The 5gφ level of LiHe⁴⁺ at R = 2 bohr

An electron in ℝ³ has H = −½Δ − 3/r_A − 2/r_B in atomic units, with A and B fixed 2 apart. In ξ = (r_A+r_B)/2 and η = (r_B−r_A)/2, 5gφ has axial angular momentum m = 3, no node in ξ and one node in η. We enclose the 5gφ eigenvalue E.

Bounds are rounded outwards (lower ones down, upper ones up). Gaps and percentages come from the printed numbers, unless stated otherwise.

At R = 0 the level is the 5g state of charge 5, at −1/2. 4fφ and 5gφ never cross, so at large R they end at −9/32 (n = 4 on A) and −9/50 (n = 5 on A), 5gφ with parabolic numbers n₁ = 0, n₂ = 1. The united-atom series −1/2 + (1/825)R² estimates −0.49515, without proof.

With E = −(1/2)p², 2r_Ar_B(H−E) splits into
X = −∂(ξ²−1)∂ + 9/(ξ²−1) + p²(ξ²−1) − 10ξ on ξ > 1 and Y = −∂(1−η²)∂ + 9/(1−η²) + p²(1−η²) − 2η on |η| < 1.
Let α be X's lowest eigenvalue, and β Y's second. Both grow with p, and they cancel at the p of 5gφ. So any p and λ with α ≥ λ ≥ −β prove E ≥ −(1/2)p², and the reverse inequalities prove the reverse.

For a lower bound take p = 1 and λ = −20.6, and put ν = 10/2p = 5 and x = 2(ξ−1). Expand in Laguerre functions, f = x^(3/2) e^(−x/2) Σ cₖLₖ⁽³⁾(x), whose squared norms go as the binomials C(k+3,3). X is the diagonal 4(k+2) − ν(ν−1) − 10, plus D†D with D = x d/dx + x/2 − 4, minus 9/(x+4). D†D is a sum of squares that link neighbouring k. The last term is −9/4 plus more squares, since f²x/(x+4) is the minimum of (f−d)² + xd²/4 over a second series d with coefficients dₖ. Dropping the squares that reach k ≥ 3 can only lower X + 20.6. It leaves a diagonal tail ≥ 8.35 and this form, exact in the proof and rounded here:
−3.65c₀² + 1.4c₁² + 43.5c₂² + (2.5c₀ + 4c₁)² + 4(1.5c₁ + 5c₂)² + 2.25(c₀ − d₀)² + 9(c₁ − d₁)² + 22.5(c₂ − d₂)² + 2.25(d₀ − d₁)² + 11.25(d₁ − d₂)².
Gaussian elimination, here and below on the exact form, gives the pivots 4.50 (d₀), 3.73 (c₀), 21.0 (d₁), 6.85 (c₁), 26.2 (d₂), 31.9 (c₂). Each negative one counts an eigenvalue under λ, and with no negative pivot, α ≥ −20.6.

On series Σ (2l+1)uₗPₗ⁽³⁾(η) of associated Legendre functions, Y − 20.6 has the form Σ C(l+3,6)[(2l+1)(l²+l−22.6)uₗ² + 2(l+4)(uₗ−uₗ₊₁)² + (l+4)(l+5)(uₗ−uₗ₊₂)²/(2l+3)]. Dropping the squares that reach l ≥ 8 leaves a tail ≥ 49.4 and this symmetric 5×5 band matrix:
l | diagonal | to l+1 | to l+2 | pivot
3 | −53.98 | −14 | −6.222 | −54.0
4 | 8.018 | −112 | −45.82 | 11.6
5 | 3095 | −504 | −193.8 | 2050
6 | 23415 | −1680 | – | 22805
7 | 107084 | – | – | 106928
With one negative pivot, β ≥ 20.6 and E ≥ −(1/2)(1)² ≥ −0.5000.

For an upper bound keep every square, but set the coefficients with k ≥ 3 or l ≥ 8 to zero, which can only raise α and β. At p = 0.99, λ = −20.8 and ν = 500/99, X + 20.8 gives
−3.987c₀² − 0.1084c₁² + 39.33c₂² + (2.551c₀ + 4c₁)² + 4(1.551c₁ + 5c₂)² + 10(0.5505c₂)² + 2.25(c₀ − d₀)² + 9(c₁ − d₁)² + 22.5(c₂ − d₂)² + 2.273(d₀ − d₁)² + 11.36(d₁ − d₂)² + 34.09d₂²,
which is about −9.2 at (d₀, c₀, d₁, c₁, d₂, c₂) = (4, 10, −1, −4, 0, 1), so α < −20.8. Y − 20.8 gives Σ C(l+3,6)[(2l+1)(l²+l−22.8)uₗ² + 2(l+4)(uₗ−uₗ₊₁)² + 0.9801(l+4)(l+5)(uₗ−uₗ₊₂)²/(2l+3)]:
l | diagonal | to l+1 | to l+2 | pivot
3 | −55.50 | −14 | −6.098 | −55.5
4 | −5.494 | −112 | −44.91 | −1.96
5 | 3030 | −504 | −190.0 | 9249
6 | 23799 | −1680 | – | 24384
7 | 112668 | – | – | 112554
With 2 negative pivots, β < 20.8 and E < −0.4900.

Keeping N Laguerre and L Legendre terms, and tuning p, gives these bounds on E. The spreads are the distances between the two bounds on α, and on β, at the true p.
N | L | α spread | β spread | lower | upper | gap/(−E) | time
0 | 0 | – | – | −0.650 | none | – | 7 ms
2 | 3 | 1 | 0.7 | −0.522 | −0.484 | 7.7% | 9 ms
3 | 5 | 0.01 | 7×10⁻⁵ | −0.49495 | −0.49472 | 0.046% | 8 ms
4 | 5 | 5×10⁻⁵ | 7×10⁻⁵ | −0.4948352 | −0.4948325 | 0.00055% | 9 ms
5 | 7 | 2×10⁻⁶ | 2×10⁻⁹ | −0.494833139 | −0.494833103 | 7.3×10⁻⁶% | 8 ms
The first row, with no squares, solves 8p + 5/p − 25/p² = −5.75. With long cuts but one whole group of squares omitted, the bound is −0.551 without D†D (11% too low), −0.540 without 2(1−η) (9.1% too low), −0.526 without the differences of the dₖ (6.3% too low) and −0.511 without p²(1−η²) (3.3% too low). The estimate −0.49515 was 0.064% too low.

Uncertified, the eigenfunctions of X and Y for 5gφ have ⟨ξ⟩ = 4.703, ⟨ξ²⟩ = 24.31, ⟨η⟩ = 0.008 and ⟨η²⟩ = 0.274. So ⟨1/r_A⟩ = (4.703 + 0.008)/(24.31 − 0.274) = 0.196, ⟨1/r_B⟩ = (4.703 − 0.008)/(24.31 − 0.274) = 0.195. Their unrounded values give ⟨−½Δ⟩ = 0.484 and, by the virial theorem, dE/dR = 0.0054.

Changing the number of η nodes from 1, cuts that reach a gap of 0.01% before rounding give:
level | ξ, η nodes | p | N | L | E
4fφ | 0, 0 | 1.2 | 3 | 4 | [−0.72484, −0.72481]
5gφ | 0, 1 | 0.99 | 4 | 5 | [−0.49484, −0.49483]
6hφ | 0, 2 | 0.83 | 5 | 5 | [−0.34760, −0.34757]
7iφ | 0, 3 | 0.72 | 5 | 6 | [−0.25569, −0.25566]
8kφ | 0, 4 | 0.63 | 6 | 7 | [−0.19568, −0.19567]